Is there a gap in a four-state chain with the moves 01 ↔ 10 and 23 ↔ 32?

Each site of an infinite chain has the states |0⟩, |1⟩, |2⟩, |3⟩, and H = Σhᵢ, where hᵢ acts on 2 consecutive sites as P₁ + P₂ + (1/2)P₃, with orthogonal projectors on
P₁: 2|01⟩ − |10⟩
P₂: 3|23⟩ − 2|32⟩
P₃: the span of |03⟩, |22⟩, |33⟩
Bound Δ, the infimum of the positive spectrum over all finite defects and domain walls between zero-energy states.

All bounds are rounded outwards (lower ones down, upper ones up). The percentage width comes from the printed bounds, as does the percentage after “at least”, which is rounded down.

The moves conserve the counts N(1), N(2) and N(3). Up to period 3, the repeating patterns on which no term acts are 0, 1, 02, 12, 13, 002, 112 and 113.

Upper bounds. H maps a finite defect in such patterns only to other shapes and positions of it, and any positive level among these is at least Δ (z is the Bloch phase per step, tried at ±1). A search of hundreds of defects for low levels gave these examples:
- …111 23 000… and …111 32 000… form a closed class, which stays in place. On it 13H = [[9,−6], [−6,4]]. Here there is 1 zero mode, and the next level is 1.
- …000 23 000… and …000 32 000… form a closed class, which stays in place. On it 26H = [[18,−12], [−12,21]]. Here the lowest level is (39 − 3√65)/52 ≤ 0.2849.
- …000 1 000… only hops, in steps of 1. On it 5H = 5 − 2z − 2z⁻¹. At z = 1 this is 1/5.
- …111 03 2020… reaches more than 1000 shapes. Keeping 3, 10, 40, 200, 1000 of them, always adding the narrowest neighbour (widths up to 3, 7, 22, 102, 502), and minimizing ⟨H²⟩/⟨H⟩, which ignores zero modes, gives Δ ≤ 0.768, 0.213, 0.178908, 0.178892, 0.178892.

On 3 sites, h₁+h₂ splits the strings on which it acts into connected classes:
001 010 100 (and 1 more with this spectrum): [[4,−2,0], [−2,5,−2], [0,−2,1]]/5, eigenvalues 0, 3/5, 7/5
003 (and 11 more with this spectrum): 1/2
012 102 (and 5 more with this spectrum): [[4,−2], [−2,1]]/5, eigenvalues 0, 1
013 103: [[8,−4], [−4,7]]/10, characteristic polynomial 10x² − 15x + 4, eigenvalues (15 − √65)/20, (15 + √65)/20
023 032: [[18,−12], [−12,21]]/26, characteristic polynomial 26x² − 39x + 9, eigenvalues (39 − 3√65)/52, (39 + 3√65)/52
033 (and 2 more with this spectrum): 1
223 232 322 (and 1 more with this spectrum): [[31,−12,0], [−12,26,−12], [0,−12,21]]/26, characteristic polynomial (x − 1)(676x² − 1352x + 363), eigenvalues (26 − √313)/26, 1, (26 + √313)/26

A short certificate, checked exactly, is M = 0.39{h₁,h₂} + 0.61{h₂,h₃} + {h₁,h₃} + ΣᵢΣ_P aᵢ(P) g(P) Pᵢ ≥ 0, where h = Σg(P) P:
projector | g | a₁, a₂, a₃ | g − Σa
P₁ | 1 | 0.2, 0.5, 0.16 | 0.14
P₂ | 1 | 0.1, 0.35, 0.41 | 0.14
P₃ | 1/2 | 0.07, 0.18, 0.11 | 0.14
The anticommutators have total weight 1 at each distance up to 2, as in H², and farther terms commute and have products ≥ 0. So the translates of M add up to at most H² − 0.14H, and Δ ≥ 0.14.

Lower bounds. Let εₘ be the least nonzero level of m consecutive terms with open ends. Terms more than 1 apart commute, so their products are ≥ 0, and ‖h‖ ≤ 1. Squaring the block and adding its translates, as Knabe did, then gives Δ ≥ (mεₘ − 1)/(m − 1), which no length below makes positive. Gosset and Mozgunov's weights j(m + 1 − j) on the terms give (35/32)(ε₅ − 1/7) at m = 5. More flexibly, a semidefinite program makes Σᵢⱼhᵢhⱼ/(m − |i − j|) − γΣhᵢ/m + Y⊗1 − 1⊗Y ≥ 0 on the block, where Y acts on the excited states of m − 1 terms, within each class of strings that they connect. Over all translates Y cancels and only distant products are missing, so H² ≥ γH and Δ ≥ γ.
m | largest matrix | εₘ ≥ | in the class of | Gosset–Mozgunov | unknowns in Y | γ | seconds
2 | 3 | 0.2848 | 023 | none | 5 | 0.0764 | 0.06
3 | 6 | 0.2191 | 0123 | none | 45 | 0.1759 | 0.2
4 | 10 | 0.1977 | 01123 | none | 284 | 0.17873 | 2
5 | 20 | 0.1887 | 011123 | 0.0501 | 1613 | 0.178883 | 9

What mattered at m = 5. Each version of that inequality is limited by a worst block state (uncertified), whose products at distance 0, 1, … add up to about the best γ, in units of its energy. With Y = 0 it has 3, 11, 19, 55, 12% of its energy on successive terms, whereas Y forces equal shares.
version | % of its energy in the leading parts of h | products by distance | γ
Y = 0 | P₃: 55, P₁: 33, P₂: 12 | 0.7262, −0.6758, 0.0148, 0.0008, ≈0 | 0.0660
no products beyond distance 1 | P₃: 58, P₁: 29, P₂: 13 | 0.710, −0.555 | 0.154
full | P₃: 51, P₁: 39, P₂: 10 | 0.743, −0.575, 0.011, 0.001, ≈0 | 0.178883

So 0.178883 ≤ Δ ≤ 0.178892, a width of 0.0050% of the upper bound. The level ε₅ exceeds Δ by at least 5.4%.